Branching on symmetry in a 2-RDM bound: 8 electrons in 6 orbitals of nitric acid with its O1–N bond stretched to 3.40 Å

Nitric acid (HNO₃, SMILES O[N+](=O)[O-], with its heavy atoms numbered from the left), with its O1–N bond stretched from 1.39 to 3.40 Å. It lies in the xy plane. Bond lengths in Å: N–O3 1.19; N–O4 1.17. We keep 8 electrons in 6 localized RHF/6-31G orbitals, and freeze the other 24. Filled in the mean field: 1 = σ(O1–N), 2 = πz(N–O4), 3 = p(O3), 4 = pz(O1). Empty: 5 = πz*(O3–N–O4), 6 = p(O1) + sp(N) + p(O3) + p(O4).

H = Σ h_pq E_pq + ½ Σ (pq|rs)(E_pq E_rs − δ_qr E_ps), where E_pq = a_p†a_q + b_p†b_q, and a and b annihilate up and down electrons. Our bounds are for this finite model, defined by these rounded integrals, with h_pq = h_qp, (pq|rs) = (qp|rs) = (rs|pq) and all others zero. All energies are in millihartree.
h11 = −3190, h22 = −2814, h33 = −2750, h44 = −2532, h55 = −2742, h66 = −2764, h13 = 107, h16 = −131, h24 = −1, h25 = 216, h36 = 67
(11|11) = 592, (11|22) = 357, (11|33) = 311, (11|44) = 287, (11|55) = 459, (11|66) = 407, (22|22) = 634, (22|33) = 271, (22|44) = 135, (22|55) = 495, (22|66) = 306, (33|33) = 657, (33|44) = 182, (33|55) = 415, (33|66) = 316, (44|44) = 788, (44|55) = 142, (44|66) = 420, (55|55) = 568, (55|66) = 340, (66|66) = 412
(12|12) = 17, (13|13) = 23, (14|14) = 8, (15|15) = 44, (16|16) = 164, (23|23) = 1, (25|25) = 140, (26|26) = 7, (34|34) = 3, (35|35) = 9, (36|36) = 86, (46|46) = 19, (56|56) = 13
(11|13) = −35, (11|16) = 157, (11|25) = −96, (11|36) = −25, (22|13) = −28, (22|16) = 92, (22|25) = 108, (22|36) = 8, (22|45) = −1, (33|13) = −50, (33|16) = 43, (33|25) = −72, (33|36) = 148, (44|13) = 75, (44|16) = −167, (44|25) = −9, (44|36) = −121, (44|45) = 2, (55|13) = −51, (55|16) = 143, (55|25) = −51, (55|36) = 50, (55|45) = −1, (66|13) = 11, (66|16) = −6, (66|25) = −24, (66|36) = −38
(12|15) = −27, (12|26) = 5, (12|56) = −12, (13|16) = −52, (13|25) = 16, (13|36) = −31, (14|34) = 5, (14|46) = −12, (15|26) = −10, (15|56) = 18, (16|25) = −48, (16|36) = 38, (16|45) = −1, (23|26) = −1, (23|35) = −2, (23|56) = −1, (25|36) = −16, (26|35) = −1, (26|56) = −3, (34|46) = −8, (35|56) = 2

We want a narrow window on the energy E of the lowest singlet. Does symmetry help more than further positivity conditions? The variational 2-RDM (two-electron reduced density matrix) lower bound, or bootstrap, is a semidefinite program. Its unknowns are the one- and two-body moments (expectation values), and it minimizes ⟨H⟩ under conditions that the true state meets. The moments that it finds, the minimizer, need not be those of any state. They can be taken real, and averaged over spin rotations and the changes of orbitals' signs that leave H unchanged. We start with the sum rules ⟨N⟩ = 8, ⟨E_pq N⟩ = 8⟨E_pq⟩ and ⟨S²⟩ = 0, and with ⟨O†O⟩ ≥ 0 for every O that removes two electrons (the P condition), adds two (Q) or moves one (G). Our plan from the start is to branch on a symmetry. In the first step we compare that with some cheap conditions, and then we set a target for the gap. At each later step we try further conditions, going on to larger ones, up to a limit, if none gains much. We shortlist them by their results, and from that list keep the cheapest that meets the target, or else the cheapest that gains at least half as much as the best.

For orbital 1, say, α1 = a1†a1, β1 = b1†b1, α1′ = 1 − α1, n1 = E11, m1 = 2 − n1, q1 = n1 − 1, S1 is its spin, and s1 and d1 project on single and double occupation. A configuration lists the number of electrons in each orbital. The upper bound comes from a trial state, here the lowest singlet eigenvector, at −13985.027. Its main configurations, with their weights rounded down, are 222101 59.9%, 122102 18.1%, 221102 15.2%, 202121 1.6%, 112112 1.5%, 212111 1.4%. Numbers are computed in floating point unless they are called proved. Proved bounds are rounded outwards. Unproved energies and gains can be off by 1 in their last digit, as we round them so that they add up. Working uses the printed numbers, an expectation value given without working uses the unrounded moments, and a 0 may be a small number rounded.

Step 1. P, Q and G give −13989.963, which leaves a gap of 4.936. We show a few of the moments, rounded, in units of 10⁻⁴. We mostly pick ones that differ a lot from the trial state's, or that a test below depends on.
moment | meaning | trial state | minimizer
d5 | πz*(O3–N–O4) doubly occupied | 305 | 412
q4 | excess electrons in pz(O1) | 0 | 152
s4 | pz(O1) singly occupied | 10000 | 9846
q4n5 | excess electrons in pz(O1) times electrons in πz*(O3–N–O4) | 0 | 270
S2·S5 | spin correlation of πz(N–O4) and πz*(O3–N–O4) | −188 | −208
E52 | an electron from πz(N–O4) to πz*(O3–N–O4) | −1795 | −1778
E61E52 | electrons from σ(O1–N) to orbital 6 and from πz(N–O4) to πz*(O3–N–O4) | 1066 | 1390
Against the trial state, the minimizer changes the terms of H that move no electrons by +6.10. Among the others, it saves most on moving two electrons from σ(O1–N) and πz(N–O4) to πz*(O3–N–O4) and orbital 6 (−3.07), then an electron from πz(N–O4) to πz*(O3–N–O4) (−2.94), then a pair from πz(N–O4) to πz*(O3–N–O4) (−2.69).

To find the numbered tests, we scan thousands of simple inequalities at the minimizer, and pick a few that it breaks, favouring short ones with a large estimated gain.

(1) The spin of πz*(O3–N–O4) can't pair fully with πz(N–O4) and pz(O1) at once. They have spin j ≤ 1, and its product with a spin ½ is at least −(j + 1)/2. So S5·(S2 + S4) ≥ −s5.
⟨s5 + S2·S5 + S4·S5⟩ = 272 + (−208) + (−182) = −118, which is impossible. The trial state gives 2.7.

Erdahl's T1 condition is ⟨O†O + OO†⟩ ≥ 0 for any sum O of products of three annihilators. The three-body terms cancel. T2 is like T1, but for products of a creator followed by two annihilators. Braces limit O to some orbitals. Three sets in braces give the orbitals for each of O's three factors. Doublet or quartet limits O to that spin. We can ask that a few orbitals have a positive reduced density matrix, with only the electron numbers and spins that the other orbitals can complete. Its higher moments are new unknowns, shared with any other condition on those orbitals.
A condition's cost is its number of Lagrange multipliers: one for an equation or inequality, and r(r + 1)/2 for each spin block with r rows, which makes 2034 for P, Q and G. Its least eigenvalue is that of its matrix at the current minimizer, in the moments' units, with a row for each distinct product of operators. Its gain is the rise in the bound when we add it and solve again. A density matrix has a row for each allowed state. Higher moments are chosen to make the least eigenvalue as large as possible, even where kept conditions share them.
To search for good orbitals for a type of condition, we estimate the gains of many choices, solve with up to three of the most promising, and list the best. Other candidates may just take the orbitals of a numbered test. In all we solve with 13 conditions, and list 6.
condition | cost | least eigenvalue | gain
(1) alone | 1 | – | 0.609
T1 on {2,4,5} | 37 | −90 | 0.246
quartet T2 on {2,4,5} | 45 | −63 | 0.825
(1) for every choice of orbitals | 60 | – | 0.609
density matrix of {2,4,5} | 91 | −14 | 2.058
T1 on {2,5}{2,5}{1,3,5,6} | 111 | −131 | 1.443

Now consider symmetry. Every term of H changes the number of electrons in {1,3,6} by an even amount, so an eigenstate can be taken to have a definite parity there, which is that of the number of singly occupied orbitals.
{1,3,6} is odd in the trial state, which requires four inequalities. The minimizer does worst on −1 + s1 + s3 + s6 ≥ 0, with ⟨−1 + s1 + s3 + s6⟩ = −10000 + 2053 + 1623 + 6281 = −43, which shows that it mixes in the other parity.

We can add the density matrix of such a set with both parities, or branch: solve once with only its even states and once with only its odd ones, and take the lower of the two bounds.
orbitals | both parities | even | odd | gain
{1,3,6} | −13989.876 | −13934.454 | −13989.225 | 0.738
As planned, we branch on {1,3,6}, which gains less than the best of the conditions above, even though we put a low cap on their cost. The density matrix with both parities already gives 0.087 of that gain. Adding all of T1 instead would gain 2.997 at a cost of 2695. The even branch is already above the trial state, so only the odd one needs more work, and its gap is 4.198. We set a target of 0.4. From now on, a density matrix keeps only the states that can occur in that branch.

Step 2.
moment | meaning | trial state | minimizer
d5 | πz*(O3–N–O4) doubly occupied | 305 | 397
s4 | pz(O1) singly occupied | 10000 | 9905
q4n5 | excess electrons in pz(O1) times electrons in πz*(O3–N–O4) | 0 | 242
S2·S4 | spin correlation of πz(N–O4) and pz(O1) | 87 | 171
E52 | an electron from πz(N–O4) to πz*(O3–N–O4) | −1795 | −1782

The negative eigenvalues of the whole T1 matrix, over spin orbitals, add up to −1230 in those units, with most weight on products of the orbitals 245 (18%), 256 (11%), 456 (10%) and 125 (7%). Those of T2 add up to −8343, led by 5†25 (6%), 5†45 (5%), 4†56 (4%) and 6†24 (4%).

(2) W = 8 S2·S5 + 3 S4·S5 vanishes unless πz*(O3–N–O4) has an unpaired electron. If only orbital 2 has one too, W ≥ −6, and if only 4 has, W ≥ −9/4. If both have, W is 11/4 in the quartet and −25/4 or ¾ in the doublets. So W ≥ −(25/4) s5.
⟨(25/4) s5 + 8 S2·S5 + 3 S4·S5⟩ = (25/4)(274) + 8(−202) + 3(−173) = −422.5, which is impossible. The trial state gives 239.

(3) The spin of pz(O1) can couple to πz(N–O4) only while that holds one electron, and S2·S4 is −¾ in a singlet and ¼ in a triplet. So S2·S4 ≤ ¼ s2.
⟨¼ s2 − S2·S4⟩ = ¼(363) − 171 ≈ −80, which is impossible. The trial state gives 2.7.

T2′ extends T2 by letting each of its two squares add its own single annihilators, on any of the same orbitals, to O. A triangle inequality says that the probabilities of an occupation pattern on three spin orbitals and of its opposite have a nonnegative sum.
We solve with 12 conditions, and list 9.
condition | cost | least eigenvalue | gain
T2 on {4}†{2,5}{2,5} | 11 | −131 | 1.536
density matrix of {2,4} | 14 | −40 | 0.286
(3) for every choice of orbitals | 30 | – | 0.274
T1 on {2,4,5} | 37 | −110 | 1.310
density matrix of {2,4,5} | 42 | −71 | 2.423
(2) for every choice of orbitals | 120 | – | 0.394
T1 on {2,5}{2,5}{1,3,4,6} | 146 | −119 | 1.520
T2′ on {2,4,5}†{2,5}{4,5} | 423 | −175 | 1.875
all triangle inequalities | 440 | −34 | 0.130
We keep T2 on {4}†{2,5}{2,5}, and the gap falls to 2.662.

Step 3.
moment | meaning | trial state | minimizer
q4 | excess electrons in pz(O1) | 0 | 64
m2q4 | holes in πz(N–O4) times excess electrons in pz(O1) | 0 | 181
q4n5 | excess electrons in pz(O1) times electrons in πz*(O3–N–O4) | 0 | 184
E52 | an electron from πz(N–O4) to πz*(O3–N–O4) | −1795 | −1760
E61E52 | electrons from σ(O1–N) to orbital 6 and from πz(N–O4) to πz*(O3–N–O4) | 1066 | 1218

The negative eigenvalues of T1 add up to −499, led by 244 (12%), 356 (10%), 125 (8%) and 566 (8%). Those of T2 add up to −3588, led by 4†56 (6%), 6†24 (5%), 5†25 (5%) and 4†35 (4%).

(4) X = α4 + β4 − α5 takes integer values, so X(X − 1) ≥ 0.
⟨½X(X − 1)⟩ = ⟨α5 + α4β4 − α4α5 − β4α5⟩ = 516 + 64 − 257 − 350 = −27, which is impossible. The trial state gives 0.1.

We solve with 10 conditions, and list 6.
condition | cost | least eigenvalue | gain
density matrix of {4,5} | 14 | −11 | 0.068
(4) for every choice of orbitals | 30 | – | 0.068
T1 on {2,4,5} | 37 | −29 | 0.073
T1 on {5}{1,3,6}{1,3,6} | 51 | −59 | 0.471
T2 on {1,3,6}†{4}{2,5} | 99 | −67 | 0.542
T2′ on {4}†{2,5}{1,3,6} | 321 | −98 | 1.012
The last addition has cut the gain of T1 on {2,4,5} from 1.310 to 0.073. We keep T2 on {1,3,6}†{4}{2,5}, and the gap falls to 2.120.

Step 4.
moment | meaning | trial state | minimizer
q4 | excess electrons in pz(O1) | 0 | 71
s4 | pz(O1) singly occupied | 10000 | 9928
S5·S6 | spin correlation of πz*(O3–N–O4) and orbital 6 | 36 | −6
E51² | a pair from σ(O1–N) to πz*(O3–N–O4) | −373 | −691
E61E52 | electrons from σ(O1–N) to orbital 6 and from πz(N–O4) to πz*(O3–N–O4) | 1066 | 1212
Against the trial state, the minimizer changes the terms of H that move no electrons by +1.97. Among the others, it saves most on moving two electrons from σ(O1–N) and πz(N–O4) to πz*(O3–N–O4) and orbital 6 (−1.51), then a pair from σ(O1–N) to πz*(O3–N–O4) (−1.40), then an electron from πz(N–O4) to πz*(O3–N–O4) (−1.25).

The negative eigenvalues of T1 add up to −231, led by 355 (13%), 256 (12%), 356 (8%) and 255 (7%). Those of T2 add up to −2209, led by 2†35 (3%), 5†25 (3%), 6†25 (2%) and 1†35 (2%).

We solve with 11 conditions, and list 5.
condition | cost | least eigenvalue | gain
T2 on {4}†{2,5}{1,3,6} | 99 | −20 | 0.467
density matrix of {1,2,5,6} | 314 | −3.4 | 1.672
T2′ on {4}†{2,5}{1,3,6} | 321 | −20 | 0.470
T1 on {2,5}{1,2,5}{1,3,5,6} | 328 | −19 | 0.165
T2′ on {1,3,6}†{5}{1,3,6} | 396 | −5.4 | 0.035
We keep the density matrix of {1,2,5,6}, and the gap falls to 0.448.

Step 5.
moment | meaning | trial state | minimizer
s4 | pz(O1) singly occupied | 10000 | 9981
q4n5 | excess electrons in pz(O1) times electrons in πz*(O3–N–O4) | 0 | 49
E54 | an electron from pz(O1) to πz*(O3–N–O4) | 10 | −12
E63 | an electron from p(O3) to orbital 6 | −3221 | −3219
E51² | a pair from σ(O1–N) to πz*(O3–N–O4) | −373 | −417

The negative eigenvalues of T1 add up to −167, led by 245 (15%), 244 (12%), 256 (8%) and 255 (6%). Those of T2 add up to −1371, led by 4†56 (4%), 2†24 (4%), 4†25 (4%) and 6†25 (3%).

(5) This tests the amplitude for moving an electron from pz(O1) to πz*(O3–N–O4) with the T2 operators u = b5†a4b4 and v = β5a4, writing (u,v) for ⟨u†v + vu†⟩.
(u,u) = ⟨α4β4β5′ + α4′β4′β5⟩ = ⟨β5 + α4β4 − α4β5 − β4β5⟩ = 495 + 19 − 318 − 202 = −6, which is already impossible
(v,v) = ⟨α4β5 + α4′β5⟩ = ⟨β5⟩ = 495
(u,v) = ⟨−b5†b4α4⟩ = 18
For O = 20u − v, (O,O) = 400(−6) + 495 − 40(18) = −2625, which is impossible. The trial state gives 396.

We solve with 11 conditions, and list 6.
condition | cost | least eigenvalue | gain
T2 on {5}†{4}{4,5} | 7 | −8.0 | 0.039
T2′ on {2,5}†{4}{4} | 36 | −6.6 | 0.040
T2 on {1,2,3,4,5,6}†{4}{1,4} | 192 | −8.4 | 0.044
T1 on {1,2,4,5} | 220 | −21 | 0.003
density matrix of {2,3,5,6} | 314 | −1.6 | 0.293
T1 on {2,5}{1,3,6}{2,4,5} | 345 | −8.7 | 0.027
We keep the density matrix of {2,3,5,6}, and the gap falls to 0.155.

That meets the target. Without branching, the same additions and the density matrix of {1,3,6} with both parities would leave 0.639. For comparison, the odd branch would leave 1.223 with all of T1 at a cost of 2695, or 0.028 with all of T2′ at a cost of 30201.

For the conditions that we kept, the Lagrange multipliers write H as a constant plus terms with nonnegative expectation values (a sum-of-squares certificate, too long to print). Rounding them and the trial state, checking in exact arithmetic and rounding the result outwards proves that the even branch is at least −13934.455, and that −13985.182 ≤ E ≤ −13985.027.
Evaluating the certificate in the trial state shows where the remaining gap is, rounded so as to add up: 0.026 in P, 0.021 in Q, 0.050 in G, 0.003 in the density matrix of {1,3,6}, 0.019 in T2 on {1,3,6}†{4}{2,5}, 0.014 in the density matrix of {1,2,5,6} and 0.022 in the density matrix of {2,3,5,6}. The other condition has under 0.001.